A sum of squares for the cluster model in a field on an infinite decorated chain of three sites per cell

Each site has a spin ½ with Pauli matrices X, Y, Z, and a string is a product of these. H is the sum of h over all shifts of the site numbers by multiples of 3. Enclose the ground-state energy per cell, e₀, for
  (a) h = −2X₁Z₂Z₃Z₅ − 2Z₁Z₄X₅Z₆Z₉ − Z₂Z₄Z₅X₆ − 3X₁ − 3X₂ − X₃
  (b) h = −X₁Z₂Z₃Z₅ − Z₁Z₄X₅Z₆Z₉ − 4Z₂Z₄Z₅X₆ − 2X₁ − X₂ − 2X₃

Bounds are rounded outwards (lower ones down, upper ones up). Unless stated otherwise, percentages come from the rounded numbers as printed.

(a) Giving each term its own lowest eigenvalue, e₀ ≥ −12. The aim is to write the energy as a constant plus squares A†A, whose means cannot be negative. H is unchanged by shifts. Average the ground state over them, and write ≃ between operators that then have equal means. In A†A, two strings with real coefficients leave a cross term only if they commute, and a relative factor i reverses that. Take
  A₁ = 1 − 2X₄ + X₇ − iZ₁Y₄X₅Z₆Z₉
    A₁†A₁ = 7 − 4X₄ + 2X₇ − 4X₄X₇ − 4Z₁Z₄X₅Z₆Z₉ ≃ 7 − 2X₁ − 4X₁X₄ − 4Z₁Z₄X₅Z₆Z₉
  A₂ = 2 − Z₁Z₄X₅Z₆Z₉ − X₁ − X₄
    A₂² = 7 − 4Z₁Z₄X₅Z₆Z₉ − 4X₁ − 4X₄ + 2X₁X₄ ≃ 7 − 4Z₁Z₄X₅Z₆Z₉ − 8X₁ + 2X₁X₄
  A₃ = 6 − 3X₁Z₂Z₃Z₅ − Z₂Z₄Z₅X₆ − 2X₂ − 3X₅ + iX₁Z₂Y₃Z₅ − iX₄Z₅Y₆Z₈
    A₃†A₃ = 61 − 36X₁Z₂Z₃Z₅ − 12Z₂Z₄Z₅X₆ − 24X₂ − 36X₅ + 6X₁Z₃Z₄X₆ − 6X₃ + 12X₂X₅ − 4X₁Y₂Y₃Z₅ − 6X₁Z₂Y₃Y₅ + 6X₄Y₅Y₆Z₈ − 2X₁Z₂Y₃X₄Y₆Z₈ ≃ 61 − 36X₁Z₂Z₃Z₅ − 12Z₂Z₄Z₅X₆ − 60X₂ + 6X₁Z₃Z₄X₆ − 6X₃ + 12X₂X₅ + 2X₁Y₂Y₃Z₅ − 6X₁Z₂Y₃Y₅ − 2X₁Z₂Y₃X₄Y₆Z₈
  A₄ = 10 − 9X₃ − 5X₁Z₃Z₄X₆
    A₄² = 206 − 180X₃ − 100X₁Z₃Z₄X₆
  A₅ = 3 + 2X₂ − 6X₅ − iX₁Z₂Y₃Z₅ − 2iX₄Y₅Z₆Z₈ − 2iY₅Z₇Z₈X₉
    A₅†A₅ = 58 + 12X₂ − 36X₅ − 24X₂X₅ − 4X₁Y₂Y₃Z₅ + 12X₁Z₂Y₃Y₅ − 24X₄Z₅Z₆Z₈ − 24Z₅Z₇Z₈X₉ + 8X₄Z₆Z₇X₉ ≃ 58 − 24X₂ − 24X₂X₅ − 4X₁Y₂Y₃Z₅ + 12X₁Z₂Y₃Y₅ − 24X₁Z₂Z₃Z₅ − 24Z₂Z₄Z₅X₆ + 8X₁Z₃Z₄X₆
Let W = 40A₁†A₁ + 80A₂² + 10A₃†A₃ + A₄² + 5A₅†A₅, and compare it with the energy term by term:
operator | coefficient in W | in 240h
X₁Z₂Z₃Z₅ | 10·(−36) + 5·(−24) = −480 | −480
Z₁Z₄X₅Z₆Z₉ | 40·(−4) + 80·(−4) = −480 | −480
Z₂Z₄Z₅X₆ | 10·(−12) + 5·(−24) = −240 | −240
X₁ | 40·(−2) + 80·(−8) = −720 | −720
X₂ | 10·(−60) + 5·(−24) = −720 | −720
X₃ | 10·(−6) − 180 = −240 | −240
X₁X₄ | 40·(−4) + 80·2 = 0 | 0
X₁Z₃Z₄X₆ | 10·6 − 100 + 5·8 = 0 | 0
X₂X₅ | 10·12 + 5·(−24) = 0 | 0
X₁Y₂Y₃Z₅ | 10·2 + 5·(−4) = 0 | 0
X₁Z₂Y₃Y₅ | 10·(−6) + 5·12 = 0 | 0
X₁Z₂Y₃X₄Y₆Z₈ | 10·(−2) = −20 | 0
1 | 40·7 + 80·7 + 10·61 + 206 + 5·58 = 1946 | 0
So 240h ≃ W − 1946 + 20X₁Z₂Y₃X₄Y₆Z₈. As ⟨W⟩ ≥ 0 and no string's mean exceeds 1 in size, e₀ ≥ (−1946 − 20)/240 = −983/120 ≥ −8.1917.

For an upper bound, start from the state with X₁ = X₂ = X₃ = 1, repeated every three sites. With c = cos θ and s = sin θ, U = exp(iθG/2) has U†PU = cP + i·sPG if P anticommutes with G. Apply U, with all its repeats, for
  G = X₁Z₂Y₃Z₅, c₁ = 24/25, s₁ = 7/25
Only products of the fixed strings have nonzero means in the starting state, so ⟨X₁Z₂Z₃Z₅⟩ = s₁ = 7/25, ⟨Z₁Z₄X₅Z₆Z₉⟩ = ⟨Z₂Z₄Z₅X₆⟩ = 0, ⟨X₁⟩ = 1, ⟨X₂⟩ = c₁² = 576/625, ⟨X₃⟩ = c₁ = 24/25. This gives ⟨h⟩ = −2·(7/25) − 3 − 3·(576/625) − 24/25 = −7.2848.

Hence −8.1917 ≤ e₀ ≤ −7.2848, a gap of 12% of the trial energy's depth below the spectrum's mean (at 0). A ring of 12 sites gives −7.628 (uncertified). Of the unrounded lower bound's slack in that ring, in shares rounded to add up, the squares in turn hold 12%, 19%, 14%, 28%, 13%, and the leftover terms 14%.

(b) Term by term, e₀ ≥ −11. Average as before. Take
  A₁ = 3 − Z₁Z₄X₅Z₆Z₉ − 4X₆ − 2iX₄Z₅Y₆Z₈
    A₁†A₁ = 30 − 6Z₁Z₄X₅Z₆Z₉ − 24X₆ + 4Z₁Y₄Y₅X₆Z₈Z₉ − 16X₄Z₅Z₆Z₈ ≃ 30 − 6Z₁Z₄X₅Z₆Z₉ − 24X₃ + 4Z₁Y₄Y₅X₆Z₈Z₉ − 16X₁Z₂Z₃Z₅
  A₂ = 5 − 6Z₂Z₄Z₅X₆ − X₂ + 3iZ₂Y₄Z₅X₆
    A₂†A₂ = 71 − 60Z₂Z₄Z₅X₆ − 10X₂ − 36X₄ − 6Y₂Y₄Z₅X₆ ≃ 71 − 60Z₂Z₄Z₅X₆ − 10X₂ − 36X₁ − 6Y₂Y₄Z₅X₆
  A₃ = 1 − 3X₅ − 2iZ₂Z₄Y₅X₆ − iZ₅Y₇Z₈X₉
    A₃†A₃ = 15 − 6X₅ − 12Z₂Z₄Z₅X₆ + 6Y₅Y₇Z₈X₉ ≃ 15 − 6X₂ − 12Z₂Z₄Z₅X₆ + 6Y₂Y₄Z₅X₆
  A₄ = 3 − 2Z₁Z₄X₅Z₆Z₉ − 2X₉ + iX₄Z₅Y₆Z₈
    A₄†A₄ = 18 − 12Z₁Z₄X₅Z₆Z₉ − 12X₉ − 4Z₁Y₄Y₅X₆Z₈Z₉ ≃ 18 − 12Z₁Z₄X₅Z₆Z₉ − 12X₃ − 4Z₁Y₄Y₅X₆Z₈Z₉
Let W = A₁†A₁ + A₂†A₂ + A₃†A₃ + A₄†A₄:
operator | in W | in 18h
X₁Z₂Z₃Z₅ | −16 | −18
Z₁Z₄X₅Z₆Z₉ | −6 − 12 = −18 | −18
Z₂Z₄Z₅X₆ | −60 − 12 = −72 | −72
X₁ | −36 | −36
X₂ | −10 − 6 = −16 | −18
X₃ | −24 − 12 = −36 | −36
Z₁Y₄Y₅X₆Z₈Z₉ | 4 − 4 = 0 | 0
Y₂Y₄Z₅X₆ | −6 + 6 = 0 | 0
1 | 30 + 71 + 15 + 18 = 134 | 0
So 18h ≃ W − 134 − 2X₁Z₂Z₃Z₅ − 2X₂. Thus e₀ ≥ (−134 − 2 − 2)/18 = −23/3 ≥ −7.6667.

For an upper bound, start from the uniform mixture with X₁Z₂Z₃Z₅ = Z₂Z₄Z₅X₆ = Z₁Z₄X₅Z₆Z₉ = 1, repeated every three sites. Apply U, with all its repeats, in turn for
  G = X₁Z₂Y₃Z₅, c₁ = 4/5, s₁ = −3/5
  G = Z₂Y₄Z₅X₆, c₂ = 12/13, s₂ = −5/13
Then ⟨X₁Z₂Z₃Z₅⟩ = c₁ = 4/5, ⟨Z₁Z₄X₅Z₆Z₉⟩ = c₁²c₂² = 2304/4225, ⟨Z₂Z₄Z₅X₆⟩ = c₂ = 12/13, ⟨X₁⟩ = −s₂ = 5/13, ⟨X₂⟩ = 0, ⟨X₃⟩ = −s₁ = 3/5. This gives ⟨h⟩ = −4/5 − 2304/4225 − 4·(12/13) − 2·(5/13) − 2·(3/5) ≤ −7.0068.

Hence −7.6667 ≤ e₀ ≤ −7.0068, a gap of 9.4% of the trial energy's depth below the spectrum's mean (at 0). A ring of 12 sites gives −7.034. The squares hold 8%, 17%, 36%, 18%, and the leftover terms 21%.